Extended Bose–Hubbard model on the edge-centred triangular lattice at filling 1/2

Each site of the infinite edge-centred triangular lattice (a B site divides each bond of a triangular lattice of A sites) holds any number of bosons, n = b†b. An A site (1/4 of all) has 6 neighbours, and a B site has 2 neighbours.
H = −Σ_⟨ij⟩ K_ij + ½ Σ_⟨ij⟩ n_i n_j + Σ u_i, with K_ij = b_i†b_j + h.c. and u = 2n(n − 1).
Bound e, the lowest energy per site at mean density ⟨n⟩ = 1/2.

Bounds and percentage ranges are rounded outwards (lower ends down, upper ends up). Gaps and other percentages come from the printed numbers.

Anderson's bound writes H as a sum of overlapping cluster Hamiltonians h, each at least its lowest level. A chemical potential handles the density: replacing u by v = u + 0.8n shifts e by 0.4. Each h conserves N = Σ n, so small N can be diagonalized (levels at or near the minimum are rounded down, to certified floors). For the tail of large N, h is bounded by a sum of one-site floors, since ±K_ij ≤ n_i + n_j, and n_i n_j ≥ 0.
A bond, from A to B, has h = −K₁₂ + ½n₁n₂ + (1/6)v₁ + ½v₂. On |0, 2⟩, |1, 1⟩, |2, 0⟩ it is [2.8, −√2, 0; −√2, 31/30, −√2; 0, −√2, 14/15]. For N = 0…4 the lowest levels are 0, −0.7422, −0.733, −0.029, 1.35. For whole n the floor is (1/3)n² − 1.2n ≥ n − 3.6 on A and n² − 1.6n ≥ n − 1.6 on B, so h ≥ N − 5.2, which is at least −0.2 from N = 5 on. So e ≥ −0.4 + 3/2 × (−0.7422) ≥ −1.514.

For the star of bonds around an A site, let h be u + 0.89n at the centre, plus the mean of 3u + 2.67n − 6K + 3n n_centre over its 6 neighbours. For N = 0…6 the lowest levels are 0, −1.792, −2.712, −3.1114, −3.1109, −2.759, −2.067, and none is below −1.020 from there to N = 12. For whole n the floor is 2n² − 7.11n ≥ 1.44n − 9.1 on the centre and n² − 1.555n ≥ 1.44n − 1.995 on each of 6 tips, so h ≥ 1.44N − 21.07, which is at least −2.35 from N = 13 on. The stars add up to H with u replaced by u + 0.89n, so e ≥ −0.445 + 1/4 × (−3.1114) ≥ −1.223.

Trial states bound e from above. The best Gutzwiller product of one-site states that was found has probabilities P(0), P(1), … ≈ 0.400, 0.465, 0.122, 0.012, 0.001, <0.001, … with |⟨b⟩| = 0.84 on A, and 0.615, 0.354, 0.030, 0.001, <0.001, … with |⟨b⟩| = 0.62 on B. From its unrounded amplitudes, on-site energy 0.26, neighbours' interaction 0.234 and hopping −1.5676 give e ≤ −1.073. Products of clusters of 2 and 1 sites, holding 1/6 of the bonds, give −1.082. Those of 4 sites, holding 1/2 of the bonds, give −1.101.

In the table, a cluster's bonds first have equal weights within a class, each with its share of its ends. Then each u, n, K_ij and n_i n_j gets its own weight. The chemical potential is optimized for every entry. Sectors up to the listed N (lower for a row's smaller clusters) are certified one by one, on symmetric states, which hold the lowest level by Perron–Frobenius. A double star is a bond and every bond that touches it. Gaps from the reweighted bounds to −1.101 are relative to T = 1.57, the size of the hopping energy in the cluster product.
clusters | sites | N ≤ | states in the largest sector | e ≥ (equal) | e ≥ (reweighted) | gap | seconds
bonds | 2 | 24 | 25 | −1.513 | −1.513 | 26% | 0.06
hexagons | 6 | 15 | 2706 | −1.251 | −1.251 | 9.6% | 0.3
stars | 7, 3 | 17 | 797 | −1.261 | −1.223 | 7.8% | 0.4
double stars | 8 | 24 | 64061 | −1.223 | −1.207 | 6.8% | 29

Once averaged over the lattice's symmetries, a state has the same ⟨n⟩, ⟨u⟩ and ⟨K⟩ throughout each class, and reweighting exploits that. The optimum of the equally weighted double stars has these uncertified averages:
part | averages | its best share of the class's u or K
α: 1 B site of degree 2 | ⟨n⟩ = 0.42, ⟨u⟩ = 0.10 | 0.47
β: 1 A site of degree 6 | ⟨n⟩ = 0.78, ⟨u⟩ = 0.62 | 0.98
γ: 5 B sites of degree 1 | ⟨n⟩ = 0.40, ⟨u⟩ = 0.09 | 0.53
δ: 1 A site of degree 1 | ⟨n⟩ = 0.80, ⟨u⟩ = 0.41 | 0.02
1 bond α–β | ⟨K⟩ = 1.02 | 0.34
5 bonds β–γ | ⟨K⟩ = 1.08 | 0.54
1 bond α–δ | ⟨K⟩ = 1.13 | 0.12
After reweighting, ⟨u⟩ = 0.10 on B sites, ⟨u⟩ = 0.59 to 0.61 on A sites and ⟨K⟩ = 1.08 on bonds. Leaving the weights of n, of u or of the bonds unoptimized gives −1.209, −1.214 or −1.218. With all weights free, also making equivalent sites agree on every P(n) up to n = 4 adds nothing visible. Thus −1.207 ≤ e ≤ −1.101, and the Gutzwiller bound is too high by 1.7% to 8.6% of T.

With the hopping scaled by s, using reweighted stars:
s | e ≥ | Gutzwiller e ≤ | its largest |⟨b⟩|
1/4 | −0.129 | −0.075 | 0.55
1/2 | −0.443 | −0.340 | 0.70
3/4 | −0.821 | −0.691 | 0.79
5/4 | −1.638 | −1.471 | 0.87
3/2 | −2.058 | −1.879 | 0.89
2 | −2.907 | −2.709 | 0.91
As e is concave in s, the true hopping energy at s = 1 is at least (−2.907 + 1.101)/1 = −1.806 and at most (−1.101 + 0.443)/0.5 = −1.316.